Barta's bound for the Heisenberg model on a 12-site fragment of the square lattice

For 12 spins 1/2, H = Σ Sᵢ·Sⱼ over 14 bonds: 1–2, 1–3, 2–4, 3–4, 3–7, 4–8, 5–6, 6–7, 7–8, 7–11, 8–9, 8–12, 9–10, 11–12. Bound the lowest energy E with total Sᶻ = 0, and the step from E to the lowest energy with Sᶻ = 1.

Bounds are rounded outwards (lower ones down, upper ones up) unless marked “about”. Errors and the step's range come from the printed bounds.

Rotating the sublattice {1,4,5,7,9,12} by π about z (Marshall) makes every exchange element −1/2, so E ≥ min Hψ/ψ for any ψ > 0 on the 924 configurations with 6 spins down. By Lieb–Mattis the ground state has spin (6 − 6)/2 = 0, so E is its energy. If a counts antiparallel bonds, ψ = 1 has Hψ/ψ = 3.5 − a. As a is at most 14 and averages 14×2×6×6/(12×11) = 84/11, −10.5 ≤ E ≤ −4.136.

Take ψ = tᵃ with t = 1.3. Exchanging an antiparallel bond's spins adds −½t^(the change in a) to the diagonal energy. The worst configuration at each a:
a | configurations | down spins of the worst | Hψ/ψ
14 | 2 | {2,3,6,8,10,11} | −3.5 − ½(2t⁻¹ + 2t⁻² + 2t⁻³ + 5t⁻⁴ + 2t⁻⁵ + t⁻⁶) ≥ −6.565
13 | 4 | {2,3,6,8,9,11} | −3 − ½(t + t⁻¹ + 3t⁻² + 3t⁻³ + 4t⁻⁴ + t⁻⁵) ≥ −6.440
12 | 10 | {1,4,6,8,10,11} | −2.5 − ½(1 + 4t⁻¹ + 7t⁻²) ≥ −6.610
11 | 28 | {1,4,6,8,9,11} | −2 − ½(t + 3 + 3t⁻¹ + 4t⁻²) ≥ −6.488
10 | 90 | {2,3,5,7,9,11} | −1.5 − ½(2t² + 3 + 4t⁻¹ + t⁻²) ≥ −6.525
9 | 140 | {2,3,6,7,9,11} | −1 − ½(t⁴ + t² + t + 2 + 3t⁻¹ + t⁻²) ≥ −6.373
8 | 196 | {2,3,6,7,10,11} | −0.5 − ½(t⁶ + t² + 2t + 1 + 2t⁻¹ + t⁻²) ≥ −6.624
7 | 212 | {1,3,6,7,9,11} | −½(2t⁴ + 2t² + t + 1 + t⁻¹) ≥ −6.081
6 | 156 | {1,3,6,7,10,11} | 0.5 − ½(t⁶ + t⁴ + 2t² + 2t) ≥ −6.332
5 | 60 | {1,2,3,6,7,11} | 1 − ½(t⁶ + 2t² + 2t) ≥ −4.404
4 | 22 | {1,3,5,6,7,11} | 1.5 − ½(t⁶ + t⁴ + 2t²) ≥ −4.032
3 | 4 | {1…6} | 2 − ½(t⁵ + t³ + t²) ≥ −1.800
So E ≥ −6.624. Raising t worsens the row a = 8, and lowering it a = 12. Numerically, those values of a hold 7.3% and 13% of the true state's weight.

For comparison, H is the sum of the stars of 1, 2, 3 and 4 bonds around {1,4,5,7,9,12}, with the minima −(1 + 2)/4, −(2 + 2)/4, −(3 + 2)/4 and −(4 + 2)/4, so E ≥ −0.75 − 3×1 − 1.25 − 1.5 = −6.5.

The eigenvector certifies −5.98641 ≤ E ≤ −5.98640. Barta's and Rayleigh's bounds, each optimized, with parameters counted after symmetry and errors relative to that upper end:
  tᵃ (1 parameter): −6.614 (10%) and −5.511 (7.9%)
  a factor per bond (9 parameters): −6.338 (5.9%) and −5.868 (2.0%)
  + pairs at distance 2 (18 parameters, 0.1 s): −6.184 (3.3%) and −5.964 (0.37%)
  + all pairs (30 parameters, 0.2 s): −6.107 (2.0%) and −5.9815 (0.082%)
Rayleigh's best t is about 1.511, and at its unrounded value Barta's bound is about −11.9.

With 5 spins down, such functions give [−5.595, −5.389]. So by them alone the singlet–triplet gap lies between −5.595 + 5.9815 = 0.3865 and −5.389 + 6.107 = 0.718. That sector's eigenvector certifies [−5.40729, −5.40728], and the two eigenvectors narrow the difference to [0.57911, 0.57913].